Heisenberg network of six spins with a staggered mode

With Pauli matrices X, Y, Z, and no cut-off on the quanta, whose energy is the unit,
H = h + a†a + gV(a + a†), g = 0.2,
h = X₁X₂ + Y₁Y₂ + Z₁Z₂ + X₂X₃ + Y₂Y₃ + Z₂Z₃ + X₂X₄ + Y₂Y₄ + Z₂Z₄ + X₂X₅ + Y₂Y₅ + Z₂Z₅ + X₂X₆ + Y₂Y₆ + Z₂Z₆ + X₃X₄ + Y₃Y₄ + Z₃Z₄ + X₃X₅ + Y₃Y₅ + Z₃Z₅ + X₄X₅ + Y₄Y₅ + Z₄Z₅,
V = Z₁ − Z₂ + Z₃ + Z₄ + Z₅ + Z₆.
Enclose the lowest energy E.

Bounds, which may include a small safety margin, are rounded outwards (lower ones down, upper ones up). Gaps come from the printed numbers.

h has the lowest level −8.000. With |A|² = A†A, dropping |a + gV|² leaves h − 0.04V² ≥ −8.490, where
V² = 6 − 2(Z₁Z₂ − Z₁Z₃ − Z₁Z₄ − Z₁Z₅ − Z₁Z₆ + Z₂Z₃ + Z₂Z₄ + Z₂Z₅ + Z₂Z₆ − Z₃Z₄ − Z₃Z₅ − Z₃Z₆ − Z₄Z₅ − Z₄Z₆ − Z₅Z₆).
The bound ignores the commutators
C = [h, V] = 4i(X₁Y₂ − Y₁X₂ − X₂Y₃ + Y₂X₃ − X₂Y₄ + Y₂X₄ − X₂Y₅ + Y₂X₅ − X₂Y₆ + Y₂X₆),
D = [V, C] = −16(X₁X₂ + Y₁Y₂ + X₂X₃ + Y₂Y₃ + X₂X₄ + Y₂Y₄ + X₂X₅ + Y₂Y₅ + X₂X₆ + Y₂Y₆),
C†C = 160 − 32(Z₁Z₂ − X₁X₃ − Y₁Y₃ − X₁X₄ − Y₁Y₄ − X₁X₅ − Y₁Y₅ − X₁X₆ − Y₁Y₆ + Z₂Z₃ + Z₂Z₄ + Z₂Z₅ + Z₂Z₆ − X₃X₄ − Y₃Y₄ − X₃X₅ − Y₃Y₅ − X₃X₆ − Y₃Y₆ − X₄X₅ − Y₄Y₅ − X₄X₆ − Y₄Y₆ − X₅X₆ − Y₅Y₆).

Eigenstates have ⟨[H, Va]⟩ = ⟨(C − V)a − gV²⟩ = 0. Adding cg times this and its adjoint turns the square into |a + g(1 − c)V − gcC|², and leaves h − g²[(1 + c²)V² − c(1 − c)D + c²C†C]. Its lowest level, a lower bound on E for any c, is at least −8.444 at c = 0.03, −8.423 at 0.05, −8.407 at 0.1, −8.442 at 0.15 and −8.528 at 0.2 (near the best of eleven values tried, 20 ms in all). For c = 0.1 the operator is
h − 0.0404V² + 0.0036D − 0.0004C†C = −0.3064 + 0.9424(X₁X₂ + Y₁Y₂ + X₂X₃ + Y₂Y₃ + X₂X₄ + Y₂Y₄ + X₂X₅ + Y₂Y₅ + X₂X₆ + Y₂Y₆) + 1.0936(Z₁Z₂ + Z₂Z₃ + Z₂Z₄ + Z₂Z₅ + Z₂Z₆) − 0.0128(X₁X₃ + Y₁Y₃ + X₁X₄ + Y₁Y₄ + X₁X₅ + Y₁Y₅ + X₁X₆ + Y₁Y₆ + X₃X₆ + Y₃Y₆ + X₄X₆ + Y₄Y₆ + X₅X₆ + Y₅Y₆) − 0.0808(Z₁Z₃ + Z₁Z₄ + Z₁Z₅ + Z₁Z₆ + Z₃Z₆ + Z₄Z₆ + Z₅Z₆) + 0.9872(X₃X₄ + Y₃Y₄ + X₃X₅ + Y₃Y₅ + X₄X₅ + Y₄Y₅) + 0.9192(Z₃Z₄ + Z₃Z₅ + Z₄Z₅).

The adiabatic bound works with the coordinate q = (a + a†)/2 instead. The zero-point energy of an oscillator of frequency κ gives a†a ≥ (1 − κ²)q² − (1 − κ)/2, and what is left can be minimized at each q. The lowest level of h + 0.4qV is concave in q, so it lies above its chords, and its slope is at most 2.4 in size. At q = 0, ±0.2, …, ±1.4 it is at least −8.001, −8.243, −8.49, −8.741, −8.996, −9.255, −9.517, −9.783. With κ = 0.4 the worst piece is −7.976 − 1.275q + 0.84q² − 0.3, at q ≈ 0.759, so E ≥ −8.760. A finer and wider grid gives −8.759 at κ = 0.4, and a coherent state at q = 0.65 gives E ≤ −8.381.

Ritz gives −8.294 with 1 quantum, −8.372 with 2 and −8.39224 with 4. From below, E ≥ x if every 64×64 pivot Fₙ = h + n − x − (n + 1)g²VFₙ₊₁⁻¹V is positive, where a completed square shows Fₙ ≥ n/2 for large n. With that and Ritz at 18 quanta, E is in [−8.3926481, −8.3926480] (70 ms). Relative to the shift from h's level (≈ 0.393) the gaps are 25% (square), 3.7% (commutator) and 93% (adiabatic).

uncertified means | h | V² | D | C†C
lowest level at c = 0 | −7.99 | 12.45 | 46.05 | 192.00
at c = 0.1 | −7.98 | 12.64 | 45.16 | 192.00
Ritz state, with ⟨a†a⟩ ≈ 0.40 | −7.97 | 12.65 | 44.92 | 192.00

As g varies, with the lower bounds on the left:
g | square | commutator (c) | adiabatic (κ) | E | coherent state
0.05 | −8.031 | −8.025 (0.1) | −8.158 (0.85) | [−8.024, −8.023] | −8.022
0.1 | −8.121 | −8.099 (0.1) | −8.332 (0.7) | [−8.095, −8.094] | −8.091
0.15 | −8.273 | −8.225 (0.1) | −8.530 (0.55) | [−8.217, −8.216] | −8.209
0.2 | −8.490 | −8.407 (0.1) | −8.759 (0.4) | [−8.393, −8.392] | −8.381
0.3 | −9.125 | −8.966 (0.1) | −9.359 (0.2) | [−8.936, −8.935] | −8.915
0.4 | −10.051 | −9.837 (0.05) | −10.227 (0.1) | [−9.778, −9.777] | −9.755